A sum of squares for a cluster–Ising model on a graph of six sites and eleven bonds

Each site has a spin ½ with Pauli matrices X, Y, Z, and a string is a product of these. Enclose the lowest eigenvalue E₀ of
  (a) H = −3X₁Z₂Z₃Z₄Z₅ − 3Z₁X₂Z₄Z₆ − 3Z₁X₃Z₄Z₅Z₆ − 3Z₁Z₂Z₃X₄Z₅ − 3Z₁Z₃Z₄X₅Z₆ − 3Z₂Z₃Z₅X₆ + X₁X₂ + X₁X₃ + X₁X₄ + X₁X₅ + X₂X₄ + X₂X₆ + X₃X₄ + X₃X₅ + X₃X₆ + X₄X₅ + X₅X₆
  (b) H = −X₁Z₂Z₃Z₄Z₅ − Z₁X₂Z₄Z₆ − Z₁X₃Z₄Z₅Z₆ − Z₁Z₂Z₃X₄Z₅ − Z₁Z₃Z₄X₅Z₆ − Z₂Z₃Z₅X₆ + Y₁Y₂ + Y₁Y₃ + Y₁Y₄ + Y₁Y₅ + Y₂Y₄ + Y₂Y₆ + Y₃Y₄ + Y₃Y₅ + Y₃Y₆ + Y₄Y₅ + Y₅Y₆

Bounds are rounded outwards (lower ones down, upper ones up). Unless stated otherwise, percentages come from the rounded numbers as printed.

(a) Giving each term its own lowest eigenvalue, E₀ ≥ −29. The aim is to write the energy as a constant plus squares A†A, whose means cannot be negative. H is unchanged by the site permutations (1 3 4 5)(2 6) and (1 4). Average the ground state over the group that these generate, and write ≃ between operators that then have equal means. Then H ≃ −12Z₁Z₂Z₃X₄Z₅ − 6Z₁X₂Z₄Z₆ + 4X₁X₂ + 4X₁X₃ + 2X₁X₄ + X₂X₆. In A†A, two strings with real coefficients leave a cross term only if they commute, and a relative factor i reverses that. Take
  A₁ = 3Y₃X₅ − 3iX₂X₃ − iX₂X₅ + iX₁X₆
    A₁†A₁ = 20 − 18X₂Z₃X₅ + 6X₃X₅ − 6X₁X₂X₃X₆ − 2X₁X₂X₅X₆ ≃ 20 − 18Z₁X₄X₆ + 6X₁X₄ − 8X₁X₂X₃X₆
  A₂ = 17 − 12X₁Z₂Z₃Z₄Z₅ − 4Z₂Z₃Z₅X₆ + 2X₁X₂ + 4X₁X₃ + 2X₁X₄ + X₂X₆ + 2X₃X₆ − X₄X₆
    A₂² = 479 − 408X₁Z₂Z₃Z₄Z₅ − 136Z₂Z₃Z₅X₆ + 68X₁X₂ + 136X₁X₃ + 68X₁X₄ + 34X₂X₆ + 68X₃X₆ − 34X₄X₆ + 96X₁Z₄X₆ − 16X₁Z₂Z₃X₄Z₅X₆ + 8Z₂Z₃X₄Z₅ + 20X₂X₃ + 6X₂X₄ + 16X₁X₆ + 16X₁X₂X₃X₆ + 12X₃X₄ ≃ 479 − 408Z₁Z₂Z₃X₄Z₅ − 136Z₁X₂Z₄Z₆ + 142X₁X₂ + 148X₁X₃ + 68X₁X₄ + 34X₂X₆ + 2X₁X₆ + 96Z₁X₄X₆ − 16X₁Z₂Z₃X₄Z₅X₆ + 8X₁Z₂Z₃Z₅ + 16X₁X₂X₃X₆
  A₃ = 4Z₁X₂Z₄Z₆ − 4Z₁Z₃Z₄X₅Z₆ + 2X₃X₅ + iZ₁Y₃Z₄Z₆
    A₃†A₃ = 37 − 32X₂Z₃X₅ + 16Z₁X₂X₃Z₄X₅Z₆ − 8X₃X₅ − 4Z₁Z₃Z₄X₅Z₆ ≃ 37 − 32Z₁X₄X₆ + 16X₁Z₂Z₃X₄Z₅X₆ − 8X₁X₄ − 4Z₁Z₂Z₃X₄Z₅
Let W = 2A₁†A₁ + A₂² + A₃†A₃, and compare it with the energy term by term:
operator | coefficient in W | in 36H
Z₁Z₂Z₃X₄Z₅ | −408 − 4 = −412 | −432
Z₁X₂Z₄Z₆ | −136 | −216
X₁X₂ | 142 | 144
X₁X₃ | 148 | 144
X₁X₄ | 2·6 + 68 − 8 = 72 | 72
X₂X₆ | 34 | 36
Z₁X₄X₆ | 2·(−18) + 96 − 32 = 28 | 0
X₁X₂X₃X₆ | 2·(−8) + 16 = 0 | 0
X₁X₆ | 2 | 0
X₁Z₂Z₃X₄Z₅X₆ | −16 + 16 = 0 | 0
X₁Z₂Z₃Z₅ | 8 | 0
1 | 2·20 + 479 + 37 = 556 | 0
So 36H ≃ W − 556 − 20Z₁Z₂Z₃X₄Z₅ − 80Z₁X₂Z₄Z₆ + 2X₁X₂ − 4X₁X₃ + 2X₂X₆ − 28Z₁X₄X₆ − 2X₁X₆ − 8X₁Z₂Z₃Z₅. As ⟨W⟩ ≥ 0 and no string's mean exceeds 1 in size, E₀ ≥ (−556 − 20 − 80 − 2 − 4 − 2 − 28 − 2 − 8)/36 = −39/2 = −19.5.

For an upper bound, take the state with Z₁Z₂Z₃X₄Z₅ = X₁Z₂Z₃Z₄Z₅ = Z₂Z₃Z₅X₆ = Z₁X₂Z₄Z₆ = Z₁Z₃Z₄X₅Z₆ = Z₁X₃Z₄Z₅Z₆ = 1. Only products of the fixed strings have nonzero means, so ⟨X₁X₂⟩ = ⟨X₁X₃⟩ = ⟨X₁X₄⟩ = ⟨X₁X₅⟩ = ⟨X₂X₄⟩ = ⟨X₂X₆⟩ = ⟨X₃X₄⟩ = ⟨X₃X₅⟩ = ⟨X₃X₆⟩ = ⟨X₄X₅⟩ = ⟨X₅X₆⟩ = 0. This gives ⟨H⟩ = −3 − 3 − 3 − 3 − 3 − 3 = −18.

Hence −19.5 ≤ E₀ ≤ −18, a gap of 8.3% of the trial energy's depth below the spectrum's mean (at 0). Numerically (uncertified) E₀ ≈ −18.4382, so the lower bound has 71% of the slack. Of the unrounded lower bound's slack in the ground state, in shares rounded to add up, the squares in turn hold 7%, 39%, 1%, and the leftover terms 53%.

(b) Term by term, E₀ ≥ −17. Average as before. Then H ≃ −4Z₁Z₂Z₃X₄Z₅ − 2Z₁X₂Z₄Z₆ + 4Y₁Y₂ + 4Y₁Y₃ + 2Y₁Y₄ + Y₂Y₆. Take
  A₁ = 6 − 2Z₁X₃Z₄Z₅Z₆ − 2Z₁Z₃Z₄X₅Z₆ + 2Y₁Y₂ + 2Y₂Y₄ + Y₂Y₆
    A₁² = 53 − 24Z₁X₃Z₄Z₅Z₆ − 24Z₁Z₃Z₄X₅Z₆ + 24Y₁Y₂ + 24Y₂Y₄ + 12Y₂Y₆ + 8Y₃Y₅ + 8Y₁Y₄ + 4Y₁Y₆ + 4Y₄Y₆ ≃ 53 − 48Z₁Z₂Z₃X₄Z₅ + 48Y₁Y₂ + 12Y₂Y₆ + 16Y₁Y₄ + 8Y₁Y₆
  A₂ = 9 − 4Z₁X₂Z₄Z₆ + 6Y₃Y₄ + 2Y₄Y₅
    A₂² = 137 − 72Z₁X₂Z₄Z₆ + 108Y₃Y₄ + 36Y₄Y₅ + 24Y₃Y₅ ≃ 137 − 72Z₁X₂Z₄Z₆ + 144Y₁Y₃ + 24Y₁Y₄
Let W = 3A₁² + A₂²:
operator | in W | in 36H
Z₁Z₂Z₃X₄Z₅ | 3·(−48) = −144 | −144
Z₁X₂Z₄Z₆ | −72 | −72
Y₁Y₂ | 3·48 = 144 | 144
Y₁Y₃ | 144 | 144
Y₁Y₄ | 3·16 + 24 = 72 | 72
Y₂Y₆ | 3·12 = 36 | 36
Y₁Y₆ | 3·8 = 24 | 0
1 | 3·53 + 137 = 296 | 0
So 36H ≃ W − 296 − 24Y₁Y₆. Thus E₀ ≥ (−296 − 24)/36 = −80/9 ≥ −8.8889.

For an upper bound, start from the uniform mixture with Y₃Y₄ = Y₁Y₅ = Y₄Y₅ = −1, X₁Z₂Z₃Z₄Z₅ = Z₁Z₃Z₄X₅Z₆ = 1. With c = cos θ and s = sin θ, U = exp(iθG/2) has U†PU = cP + i·sPG if P anticommutes with G. Apply U in turn for
  G = X₁Y₂Z₃Z₄X₅Z₆, c₁ = 21/29, s₁ = −20/29
  G = X₁Z₂X₃Z₄Z₅Y₆, c₂ = 3/5, s₂ = −4/5
Only products of the fixed strings have nonzero means in the starting state, so ⟨X₁Z₂Z₃Z₄Z₅⟩ = ⟨Z₁Z₂Z₃X₄Z₅⟩ = c₂ = 3/5, ⟨Z₁X₂Z₄Z₆⟩ = ⟨Z₂Z₃Z₅X₆⟩ = 0, ⟨Z₁X₃Z₄Z₅Z₆⟩ = ⟨Z₁Z₃Z₄X₅Z₆⟩ = c₁ = 21/29, ⟨Y₁Y₂⟩ = ⟨Y₂Y₄⟩ = s₁ = −20/29, ⟨Y₁Y₃⟩ = ⟨Y₁Y₅⟩ = ⟨Y₃Y₄⟩ = ⟨Y₄Y₅⟩ = −1, ⟨Y₁Y₄⟩ = ⟨Y₃Y₅⟩ = 1, ⟨Y₂Y₆⟩ = −s₁s₂ = −16/29, ⟨Y₃Y₆⟩ = ⟨Y₅Y₆⟩ = s₂ = −4/5. This gives ⟨H⟩ = −3/5 − 21/29 − 3/5 − 21/29 − 20/29 − 1 + 1 − 1 − 20/29 − 16/29 − 1 + 1 − 4/5 − 1 − 4/5 = −1186/145 ≤ −8.1793.

Hence −8.8889 ≤ E₀ ≤ −8.1793, a gap of 8.7% of the trial energy's depth below the spectrum's mean (at 0). Numerically E₀ ≈ −8.5288, so the lower bound has 51% of the slack. The squares hold 14%, 41%, and the leftover terms 45%.